5 + 4 unequal charges on the sphere S³ with the logarithmic repulsion −ln r

9 classical particles lie on the unit sphere in ℝ⁴: 5 of kind A with charge q = 1 and 4 of kind B with charge q = 10. A pair at chord distance r has the energy qq′ times −ln r. Enclose the lowest total energy E₀.

Bounds are rounded outwards (lower ones down, upper ones up). Unless stated otherwise, gaps come from the printed bounds.

With t = x·y = 1 − r²/2, two unit charges have f(t) = −½ ln(2 − 2t). The zonal polynomials of S³ are P₁ = t, P₂ = (4t² − 1)/3, P₃ = 2t³ − t, P₄ = (16t⁴ − 12t² + 1)/5, … By the addition theorem, Σ_ij z_i z_j P_k(t_ij) ≥ 0 for any weights z.

First take z = q. Then any h = Σ c_k P_k ≤ f with c₁, c₂, … ≥ 0 gives E₀ ≥ [2025c₀ − 405h(1)]/2, as Σq = 45 and Σq² = 405. That is the Delsarte–Yudin problem for M = 5 equal particles. If their low multipoles vanished, a particle's partners would have Σ t^j = M⟨t^j⟩ − 1, with the uniform average ⟨t^j⟩, that is −1, 0.25, … The best h of degree m touches f at the nodes t of their Gauss or Radau rule, with weights w, and proves 202.5 Σ w f. The table uses the unrounded t and w.
m | t (w) | f(t) | lower bound
1 | −1/4 (4) | −0.4581 | −371.10

A single h touches f at the same t for all pairs, whatever their charges. Instead give pairs of the kinds a and b their own h_ab = c_ab + Σ G_k[a, b] P_k ≤ f. If the matrices G_k are positive semidefinite, each multipole term T_k = ½ Σ_ij q_i q_j G_k[a_i, a_j] P_k(t_ij) is nonnegative, and E is a constant plus Σ_pairs qq′(f − h_ab) + Σ T_k. A certificate of degree 3, checked in interval arithmetic, is
h_AA = −0.3174 + 0.6317 P₁ + 0.4139 P₂ + 0.1624 P₃
h_AB = −0.30518 + 0.5086 P₁ + 0.1244 P₂ + 0.0038 P₃
h_BB = −0.34702 + 0.4095 P₁ + 0.0374 P₂ + 0.0001 P₃
The G_k pass an exact positivity test, with determinants 7.2×10⁻⁶, 4.5×10⁻⁶, 1.8×10⁻⁶. The constant is qq′c_ab for each pair, less ½q² Σ_k G_k[a, a] for each particle:
E₀ ≥ 10 × (−0.3174) + 200 × (−0.30518) + 600 × (−0.34702) − 2.5 × 1.208 − 200 × 0.447 = −364.842.

Semidefinite programs give the best certificates. The middle columns are the dual optimum's nearest shell with at least 0.05 partners, as t (partners), and are uncertified.
degree | A around A | A around B | B around B | lower bound | seconds
1 | 0.163 (4) | −0.052 (5) | −0.322 (3) | −368.75 | 0.05
2 | 0.631 (1.84) | 0.04 (4.81) | −0.333 (3) | −365.35 | 0.07
3 | 0.716 (2.24) | 0.027 (4.72) | −0.327 (3) | −364.835 | 0.09
4 | 0.724 (2.21) | 0.025 (4.73) | −0.327 (3) | −364.834 | 0.1
7 | 0.724 (2.21) | 0.025 (4.73) | −0.327 (3) | −364.834 | 0.2
14 | 0.724 (2.21) | 0.025 (4.73) | −0.327 (3) | −364.834 | 0.4

The best of 800 numerical descents has its nearest pairs in these ranges (up to four in a row).
pairs | t (partners) | energy of all such pairs
A around A | 0.71 (2.4), −0.88 (1.6) | −1.0673
A around B | 0.09 to 0.08 (4), −0.54 (1) | −70.8786
B around B | −0.32 (3) | −292.3459
So −364.834 ≤ E₀ ≤ −364.291. Relative to the correlation energy (the 161.8 saved over random positions), the gap is 4.2% with a single h of degree 1, and with matrices 2.8% at degree 1, 0.65% at 2, 0.34% at 3, 0.34% at 4, 0.34% at 7 and 0.34% at 14.

From unrounded values, the last gap comes from f − h on AB pairs (75%), T₃ (19%), T₄ (5%) and other terms, each no larger (1% in all). In the degree-14 certificate, the top eigenvectors of G₁, G₂, …, times the charges, weight a B 8.06, 3.03, 0.22 times as much as an A, against the charge ratio 10.